NO¹⁴⁺ at a bond length of 6, lowest δ state: a lower bound from the local energy, built term by term

An electron moves around two fixed nuclei on the z axis: A, of charge 8, at z = −3, and B, of charge 7, at z = 3. Its distances are a from A and b from B. E is the lowest level with angular momentum 2 about the z axis. In atomic units, without the constant Coulomb energy between A and B,
  H = −∇²/2 + V, with V = −8/a − 7/b.
A large variational calculation gives E ≈ −4.71022 (computed), and the continuum for this symmetry starts at 0. The task is to prove a lower bound without a basis set.

Use the prolate spheroidal coordinates λ = (a + b)/6 and μ = (a − b)/6, and let p = λ² − μ², so that λ ≥ 1, −1 ≤ μ ≤ 1 and V = μ/(3p) − 5λ/p. The lowest state is unique and has no nodes beyond those that its symmetry forces, so it is χ times a function of λ and μ, where χ = (x + iy)². As ∇²χ = 0, ∇²(χf) = χΔf, where Δf = ∇²f + 2∇χ·∇f/χ. Then
  |∇λ|² = (λ² − 1)/(9p), |∇μ|² = (1 − μ²)/(9p), ∇λ·∇μ = 0, Δλ = 2λ/(3p), Δμ = −2μ/(3p).

The local energy of φ = χ exp(−S) is
  W = Hφ/φ = V + ΔS/2 − |∇S|²/2.
For any state ψ of this form, integration by parts gives ⟨ψ|H − W|ψ⟩ = ∫|∇ψ − ψ∇φ/φ|²/2 ≥ 0, so E ≥ inf W (Barta's inequality). Here S must be finite inside the region. It may have cusps, but no kink across a surface, which would add a delta function to W. W is concave in the coefficients of S, so optimizing them is a convex problem with one constraint for each configuration, and only a few constraints are active. Adding a multiple of f to S changes W at the rate Δf/2 − ∇S·∇f. It can raise the best bound by at most its coefficient times the sum of these rates, weighted by the active constraints' Lagrange multipliers. Limits are for ε → 0⁺. Where W diverges, the constraint is that its leading coefficient is not negative, and the rates are those of that coefficient. The rates use the printed coefficients. Multipliers and optimized values are only computed. The multipliers add up to 1, apart from those where W diverges, and negligible ones are left out. “Proved” means that W ≥ the bound, with its denominators cleared, was verified rigorously for all configurations by Bernstein subdivision. Proved bounds are rounded down, and the gaps and their percentages come from the bounds and E as printed.

Start with S = αλ + βμ, for which
  W = −α²(λ² − 1)/(18p) − β²(1 − μ²)/(18p) + (α − 15)λ/(3p) + (1 − β)μ/(3p).
With β = 1 and α = 15, E ≥ −12.5 is proved, which leaves a gap of 7.8 to the computed E.
At the optimum, the active constraints are:
  (1) λ = 1.5, μ = 1 (on the axis, 1.5 from B): W = −α²/18 + 2α/5 − 4β/15 − 86/15, multiplier 1
  (2) λ = 1, μ = ε − 1 (at A): εW → α/6 + β/6 − 8/3, multiplier 4.6
  (3) λ = 1 + ε, μ = 1 (at B): εW → α/6 − β/6 − 7/3, multiplier 3
Constraint (1) lies on μ = 1, where
  W = −α²/18 + (1 − β)/(3(λ² − 1)) + (α − 15)λ/(3(λ² − 1)).

Each new term comes from a scan of simple ones, with constants sized from the variational wave function. Every candidate in turn is added, with all the coefficients roughly optimized, and one is picked by how much of the gap it closes, with a penalty for a long Δf. The other candidates shown are sampled afterwards, favouring those that gain, but leaving out any that beat it or nearly tie. Pairs of the candidates shown are tried too, though some may be skipped. A pair is kept only if it looks clearly better than those tried that include the term picked and have no tiny coefficient. The search also tries dropping a term that it added earlier, or changing any constant in it. These tries are reported only when they are adopted.

Round 1. About 25 candidates are tried for a term γf, including these:
  f = μ²/(2 + μ²), Δf = (2(1 − 7μ²)/(2 + μ²) + 2(11μ⁴ − 5μ²)/(2 + μ²)² + 8(μ⁴ − μ⁶)/(2 + μ²)³)/(9p).
  f = 1/(1.5 + μ), Δf = (6μ/(1.5 + μ)² + 2(1 − μ²)/(1.5 + μ)³)/(9p).
  f = ln(1 + λ), Δf = (6λ/(1 + λ) − (λ² − 1)/(1 + λ)²)/(9p).
  f = ln(0.5 + λ), Δf = (6λ/(0.5 + λ) − (λ² − 1)/(0.5 + λ)²)/(9p).
  f = ln(2 − μ²), Δf = (2(7μ² − 1)/(2 − μ²) + 4(μ⁴ − μ²)/(2 − μ²)²)/(9p).
With all the coefficients optimized again:
  f | rates at (1), (2), (3) | weighted sum | best γ | bound
  μ²/(2 + μ²) | −0.12, −0.074, −0.074 | −0.68 | −15 | −4.8
  1/(1.5 + μ) | 0.043, −0.67, 0.027 | −3.0 | −5.5 | −5.6
  ln(1 + λ) | −0.52, 0.083, 0.083 | 0.11 | no gain (meaning under about 1% of what is left to gain)
  ln(0.5 + λ) | −0.65, 0.11, 0.11 | 0.19 | no gain
  ln(2 − μ²) | 0.53, 0.33, 0.33 | 3.0 | 4.2 | −5.0
Keep μ²/(2 + μ²), so that S = αλ + βμ + γμ²/(2 + μ²).
With γ = −15.2, β = 0.96 and α = 8.4, E ≥ −4.835 is proved, which leaves a gap of 0.12.
At the optimum, the active constraints are:
  (1) λ = 1.193, μ = −0.62 (1.7 from A): multiplier 0.714
  (2) λ = 1.196, μ = −1 (on the axis, 0.59 from A): multiplier 0.28
  (3) λ = 1.2, μ = 1 (on the axis, 0.60 from B): W = −α²/18 + 10α/11 − 25β/33 − 100γ/297 − 425/33, multiplier 0.006
Constraint (2) lies on μ = −1, where
  W = −α²/18 + (9β − 4γ − 9)/(27(λ² − 1)) + (α − 15)λ/(3(λ² − 1)).

Round 2. About 25 candidates are tried for a term δf, including these:
  f = 1/(1.2 + μ), Δf = (6μ/(1.2 + μ)² + 2(1 − μ²)/(1.2 + μ)³)/(9p).
  f = ln(2 + λ − μ), Δf = (6(λ + μ)/(2 + λ − μ) + (μ² − λ²)/(2 + λ − μ)²)/(9p).
  f = μ³, Δf = 2(μ − 4μ³)/(3p).
  f = μ⁴, Δf = 4(μ² − 3μ⁴)/(3p).
With all the coefficients optimized again:
  f | rates at (1), (2), (3) | weighted sum | best δ | bound
  1/(1.2 + μ) | 1.2, −19, 0.16 | −4.5 | −0.036 | −4.741
  ln(2 + λ − μ) | 0.076, −0.19, 0.32 | 0.0030 | no gain
  μ³ | −0.47, 2.3, −2.3 | 0.29 | 0.42 | −4.757
  μ⁴ | 0.44, −3.1, −3.0 | −0.57 | −0.22 | −4.747
Keep 1/(1.2 + μ), so that S = αλ + βμ + γμ²/(2 + μ²) + δ/(1.2 + μ).
With δ = −0.036, γ = −15, β = 0.524 and α = 8.3, E ≥ −4.743 is proved, which leaves a gap of 0.033.
At the optimum, the active constraints are:
  (1) λ = 1.2, μ = −0.7 (1.5 from A): multiplier 0.568
  (2) λ = 1.2, μ = −0.91 (0.87 from A): multiplier 0.43
  (3) λ = 1.2, μ = 1 (on the axis, 0.60 from B): multiplier 0.002

Round 3. About 20 candidates are tried for a term ηf, including these:
  f = ln(2 + λ − μ).
  f = μ⁴.
  f = ln(0.5 + λ).
  f = μ⁵, Δf = 10(2μ³ − 5μ⁵)/(9p).
  f = μ/(0.5 + λ), Δf = (−6μ/(0.5 + λ) − 6λμ/(0.5 + λ)² + 2μ(λ² − 1)/(0.5 + λ)³)/(9p).
Two more from the sample are left out, because their weighted sums of rates are unreliable.
With all the coefficients optimized again:
  f | rates at (1), (2), (3) | weighted sum | best η | bound
  ln(2 + λ − μ) | 0.0456, −0.0671, 0.327 | −0.0023 | −2.2 | −4.739
  μ⁴ | 0.45, −0.61, −3.0 | −0.013 | −0.059 | −4.741
  ln(0.5 + λ) | −0.012, −0.019, −0.027 | −0.015 | −1.3 | −4.727
  μ⁵ | −0.44, 0.63, −3.8 | 0.013 | no gain
  μ/(0.5 + λ) | −0.125, 0.131, −0.418 | −0.016 | −0.43 | −4.739
Keep ln(0.5 + λ), so that S = αλ + βμ + γμ²/(2 + μ²) + δ/(1.2 + μ) + η ln(0.5 + λ).
With η = −1.33, δ = −0.036, γ = −14.7, β = 0.65 and α = 9.07, E ≥ −4.7272 is proved, which leaves a gap of 0.017.

So far, S = 9.07λ + 0.65μ − 14.7μ²/(2 + μ²) − 0.036/(1.2 + μ) − 1.33 ln(0.5 + λ)
gives E ≥ −4.7272. The gap is 0.22% of the first one, and 0.36% of the binding energy. Optimized, all the terms give −4.7266, and leaving out one that was added earlier would give:
  without μ²/(2 + μ²): −6.27
  without 1/(1.2 + μ): −4.819

The search went further. Those steps are left out, as each gained little or was not proved, but they did lead to a better bound. The best one proved is E ≥ −4.7253, which leaves a gap of 0.015, and comes from
  S = 9.065λ + 0.578μ − 14.3μ²/(2 + μ²) − 0.046/(1.2 + μ) − 1.33 ln(0.5 + λ) − 0.5μ²/(0.2 + μ²).